Forces and potentials from energy bounds for ¹Σ⁺ and ³Σ⁺ in CLi⁷⁺ at R = 1.5 bohr

Two electrons move in the continuum around fixed nuclei: C and Li are a distance R apart, where R = 1.5. In atomic units Ĥ = h₁ + h₂ + 1/r₁₂, with h = −∇²/2 − 6/r_C − 3/r_Li. Energies omit the nuclear repulsion, 18/1.5 = 12. The point group is C∞v, of whose rotations about the z axis only multiples of 45° are used to sort the states. In each of the sectors ¹Σ⁺ (totally symmetric) and ³Σ⁺, the levels are E₀ ≤ E₁ ≤ …, with each multiplet counted once. What does an enclosure of E₀ prove about the exact state?

Bounds are rounded outwards (lower ones and ρ down, upper ones up), and the factor 2λ + 2c − s is rounded up. Relative widths come from the printed numbers.

Certified lower bounds on the levels of h include −20.014 (1σ), −8.754 (2σ), −6.429 (3σ) and −5.994 (4σ). Their sums bound the levels of Ĥ, as the repulsion is positive. Bazley's projection, 1/r₁₂ ≥ (Q r₁₂ Q)⁻¹ with Q spanned by the pairs of 40 orbitals, restores part of it:

sector | some low configurations without repulsion | Bazley's E₀ ≥ | Bazley's E₁ ≥
¹Σ⁺ | (1σ)² −40.028, 1σ 2σ −28.768, 1σ 3σ −26.443 | −36.788 | −27.978
³Σ⁺ | 1σ 2σ −28.768, 1σ 3σ −26.443, 1σ 4σ −26.008 | −27.996 | −25.308

A normalized ψ of K correlated Gaussians has λ = ⟨Ĥ⟩ and r = (Ĥ − λ)ψ. Even with half its kinetic energy, h is certified to stay above −42. So with T the electrons' kinetic energy and any s > 0, Ĥ + c ≥ (T + s)/2 for c = 84 + s/2. Given ρ ≤ E₁ and μ ≥ ⟨r|(Ĥ + c)⁻¹|r⟩, the weighted Temple inequality bounds λ − E₀ by ε = μ(ρ + c)/(ρ − λ). Where Bazley's bound on E₀ is closer, ε is the distance to that. The part χ of ψ orthogonal to the exact state lies above ρ and has ⟨χ|Ĥ − E₀|χ⟩ ≤ ε, so ‖χ‖² ≤ b = ε/(ρ − λ) and ⟨χ|T|χ⟩ ≤ τ = 2ε + (2λ + 2c − s)b. By hydrogen's inequality ⟨χ|1/r|χ⟩ ≤ ‖χ‖‖∇χ‖, its 1/r₁₂ is at most √(bτ), and its Σ1/r over both electrons twice that. For an operator A ≥ 0, √⟨A⟩ obeys the triangle inequality, so the exact mean lies between the two values (√⟨ψ|A|ψ⟩ ± √⟨χ|A|χ⟩)², once the larger is divided by 1 − b. Each step is rounded outwards, with μ covering the rounding of λ, and each ± has one more unit in its last digit for the rounding of the root before it.

¹Σ⁺ has ρ = −27.978, s = 20 and c = 94. Some smaller bases give:

K | λ | μ | ε | b | τ | √(T in ψ) ± √τ | exact T
16 | −36.4131 | 0.00488 | 0.0382 | 0.00453 | 0.508 | 5.690 ± 0.714 | [24, 42]
32 | −36.41488 | 0.000361 | 0.00283 | 0.000336 | 0.0377 | 5.690 ± 0.196 | [30.1, 34.7]
64 | −36.415020 | 1.80×10⁻⁵ | 0.000141 | 1.68×10⁻⁵ | 0.00189 | 5.6901 ± 0.0436 | [31.88, 32.88]

At K = 128 (4.8 s), λ = −36.4150257 and μ = 1.80×10⁻⁶. Rounding up, ε = 0.0000141, b = 0.0000141/8.4370257 = 1.68×10⁻⁶, τ = 2·0.0000141 + 95.17·1.68×10⁻⁶ = 0.000189 and √(bτ) = 1.79×10⁻⁵.

A | mean in ψ | its root ± √(bound in χ) | exact mean | relative width
T | 32.37733 | 5.6901 ± 0.0139 | [32.21, 32.54] | 1.0%
1/r₁₂ | 3.436175 | 1.85369 ± 0.00425 | [3.420, 3.452] | 0.93%
Σ1/r_C | 11.368416 | 3.37171 ± 0.00600 | [11.328, 11.409] | 0.71%
Σ1/r_Li | 1.339343 | 1.15730 ± 0.00600 | [1.325, 1.354] | 2.2%

³Σ⁺ has ρ = −25.308, s = 20 and c = 94. Some smaller bases give:

K | λ | μ | ε | b | τ | √(T in ψ) ± √τ | exact T
32 | −27.9766 | 0.00372 | 0.0194 | 0.00727 | 0.854 | 4.735 ± 0.926 | [14, 33]
64 | −27.97833 | 0.000339 | 0.00873 | 0.00327 | 0.384 | 4.735 ± 0.621 | [16, 29]
128 | −27.978468 | 2.73×10⁻⁵ | 0.000703 | 0.000264 | 0.0310 | 4.735 ± 0.178 | [20.7, 24.2]

At K = 256 (16 s), λ = −27.978476 and μ = 5.26×10⁻⁶. Rounding up, ε = 0.000136, b = 0.000136/2.670476 = 5.10×10⁻⁵, τ = 2·0.000136 + 112.05·5.10×10⁻⁵ = 0.00599 and √(bτ) = 0.000553.

A | mean in ψ | its root ± √(bound in χ) | exact mean | relative width
T | 22.41667 | 4.7346 ± 0.0775 | [21.6, 23.2] | 7.1%
1/r₁₂ | 0.75130 | 0.8668 ± 0.0237 | [0.710, 0.794] | 11%
Σ1/r_C | 6.77125 | 2.6022 ± 0.0334 | [6.59, 6.95] | 5.3%
Σ1/r_Li | 3.50632 | 1.8725 ± 0.0334 | [3.38, 3.64] | 7.4%

The total energy E is E₀ ∈ [λ − ε, λ] plus the centres' own 12. The virial theorem gives the force on a uniform stretch, −R dE/dR = E + ⟨T⟩:

state | E | E + ⟨T⟩ | dE/dR | the frame tends to
¹Σ⁺ | [−24.4151, −24.4150] | [7.7949, 8.1250] | [−5.42, −5.19] | expand
³Σ⁺ | [−15.9787, −15.9784] | [5.6213, 7.2216] | [−4.9, −3.7] | expand

The exact means are ordered as follows.
T: ³Σ⁺ < ¹Σ⁺
1/r₁₂: ³Σ⁺ < ¹Σ⁺
Σ1/r_C: ³Σ⁺ < ¹Σ⁺
Σ1/r_Li: ¹Σ⁺ < ³Σ⁺